Pairing of 38 active electrons in levels of a periodic 4×6 tight-binding lattice: quasi-spin bounds

The model keeps seven levels at ε = 0, 1, 2, 3, 4, 5, 6 (in model units), with room for Ω = 1, 2, 2, 6, 2, 6, 2 time-reversed pairs. All 38 electrons are paired (seniority 0). With p_j pairs in level j, and S₊ = Σ S_j₊ creating a pair in any state,
H = 2 p₂ + 4 p₃ + 6 p₄ + 8 p₅ + 10 p₆ + 12 p₇ − G S₊S₋, G = 1.5.
Bound the lowest energy E in this sector.

Bounds are rounded outwards (lower ones down, upper ones up), and the terms that go into them to the safe side. Gaps come from the printed numbers, unless stated otherwise.

The levels are quasi-spins 1/2, 1, 1, 3, 1, 3, 1, with S_j₊S_j₋ = p_j(Ω_j − p_j + 1). The Fermi sea p = (1, 2, 2, 6, 2, 6, 0) gives E ≤ 124 − 1.5·(1·1 + 2·1 + 2·1 + 6·1 + 2·1 + 6·1) = 95.5. The total quasi-spin is ≤ 21/2, so its Casimir gives S₊S₋ ≤ 19·3 = 57 and E ≥ 124 − 1.5·57 = 38.5. The state φ that attains 57 fills each level to 19/21, and has energy (19/21)·148 − 85.5 ≤ 48.5.

Hole pairs as bosons. The full levels have Σ 2ε_jΩ_j = 148, and S₊S₋ = S₋S₊ + 17. Since Ω_j − p_j ≥ S_j₋S_j₊/Ω_j, Cauchy–Schwarz shows that each of the 2 missing pairs takes away at most z, for any z > 12 with G Σ Ω_j/(z − 2ε_j) ≤ 1. At z = 38.89 that sum is 1.5·(1/38.89 + 2/36.89 + 2/34.89 + 6/32.89 + 2/30.89 + 6/28.89 + 2/26.89) < 1, so E ≥ 148 − 25.5 − 2·38.89 ≥ 44.72.

Two-level pieces. Write H as a sum of six pieces, each with one step of the spectrum and a share of G, so that E is at least the sum of their minima. With q pairs above level k, a piece is tridiagonal in q, for two quasi-spins that Perron–Frobenius makes maximal.
k | piece | quasi-spins | q | lowest ≥
1 | 2 q − 0.075 S₊S₋ | 1/2, 10 | 18 to 19 | 31.810
2 | 2 q − 0.18 S₊S₋ | 3/2, 9 | 16 to 18 | 22.131
3 | 2 q − 0.255 S₊S₋ | 5/2, 8 | 14 to 16 | 14.201
4 | 2 q − 0.36 S₊S₋ | 11/2, 5 | 8 to 10 | −2.675
5 | 2 q − 0.36 S₊S₋ | 13/2, 4 | 6 to 8 | −6.292
6 | 2 q − 0.27 S₊S₋ | 19/2, 1 | 0 to 2 | −11.923
Piece 1 has diagonal (31.875, 35.15) and off-diagonal −0.075·(√38). Shifted by −31.810, its pivots are 0.0650, 0.052 > 0.
Piece 2 has diagonal (22.82, 27.16, 32.22) and off-diagonal −0.18·(√102, √72). Shifted by −22.131, its pivots are 0.689, 0.232, 0.055 > 0.
Piece 3 has diagonal (16.015, 20.31, 25.625) and off-diagonal −0.255·(√150, √128). Shifted by −14.201, its pivots are 1.81, 0.732, 0.055 > 0.
Summing all six, E ≥ 47.25.

Schur complement. The state φ draws 19 of 21 places without replacement, so its energy variance is (19·2/20)·[1272/21 − (148/21)²] ≤ 20.715. Orthogonal to φ the quasi-spin is ≤ 19/2, so S₊S₋ ≤ 18·2 and H ≥ 124 − 1.5·36 = 70. With φ's energy rounded down, the lower root of (48.404 − E)(70 − E) = 20.715 gives E ≥ 47.483.

Barta. No off-diagonal element of H is positive, so E is at least the least local energy Hψ/ψ of any ψ > 0. With the amplitude Π x_j^p_j on each placement of the 19 pairs, Hψ/ψ = Σ 2ε_j p_j − G[19 + (Σ p_j/x_j)(Σ (Ω_j − p_j) x_j)]. For x = 1, 0.94846, 0.89703, 0.84559, 0.79416, 0.74273, 0.69129, the five lowest of the 27 fillings p and the highest are
(1, 2, 0, 6, 2, 6, 2): 140 − 1.5·(19 + 23.694151·1.79406) ≥ 47.7369
(1, 2, 2, 6, 2, 4, 2): 128 − 1.5·(19 + 23.230962·1.48546) ≥ 47.7370
(1, 0, 2, 6, 2, 6, 2): 144 − 1.5·(19 + 23.81505·1.89692) ≥ 47.7371
(0, 1, 2, 6, 2, 6, 2): 146 − 1.5·(19 + 23.86939·1.94846) ≥ 47.7371
(1, 2, 2, 6, 0, 6, 2): 132 − 1.5·(19 + 23.40535·1.58832) ≥ 47.7372
(0, 2, 2, 6, 2, 6, 1): 136 − 1.5·(19 + 23.47716·1.69129) ≥ 47.9399
So E ≥ 47.7369.

The projected BCS state (S₁₊ + 0.95 S₂₊ + 0.9 S₃₊ + 0.84 S₄₊ + 0.79 S₅₊ + 0.74 S₆₊ + 0.69 S₇₊)¹⁹|0⟩/19! has a squared norm of about 0.0791, the t¹⁹ coefficient of (1 + t) (1 + 0.9025 t)² (1 + 0.81 t)² (1 + 0.7056 t)⁶ (1 + 0.6241 t)² (1 + 0.5476 t)⁶ (1 + 0.4761 t)². It has ⟨p⟩ ≈ 0.937, 1.86, 1.85, 5.47, 1.80, 5.33, 1.75 and, from unrounded values, Σ 2ε_j⟨p_j⟩ ≤ 132.64408 and ⟨S₊S₋⟩ ≥ 56.583415, so E ≤ 132.64408 − 1.5·56.583415 ≤ 47.7690. Barta's least and greatest local energies Hψ/ψ for a converged ψ > 0 (27 components, 20 ms) give 47.7684 ≤ E ≤ 47.7685, with ⟨p⟩ ≈ 0.937, 1.86, 1.84, 5.48, 1.80, 5.33, 1.75. That upper bound is a gain of 47.7315 on the sea, of which this projected state misses 0.0010%.

The column G = 1.5 gives the gap from each lower bound above to 47.7685, as a share of that gain. The other two use their own gains, and retuned, unrounded bounds.
method | G = 0.375 | G = 1.5 | G = 6 | time
Casimir | 114% | 19% | 4.5% | <1 ms
bosons | 13% | 6.4% | 2.9% | 0.2 s
two-level pieces | 19% | 1.1% | 0.065% | 0.2 s
Schur | 50% | 0.60% | 0.0069% | <1 ms
Barta | 1.7% | 0.066% | 0.0038% | 30 ms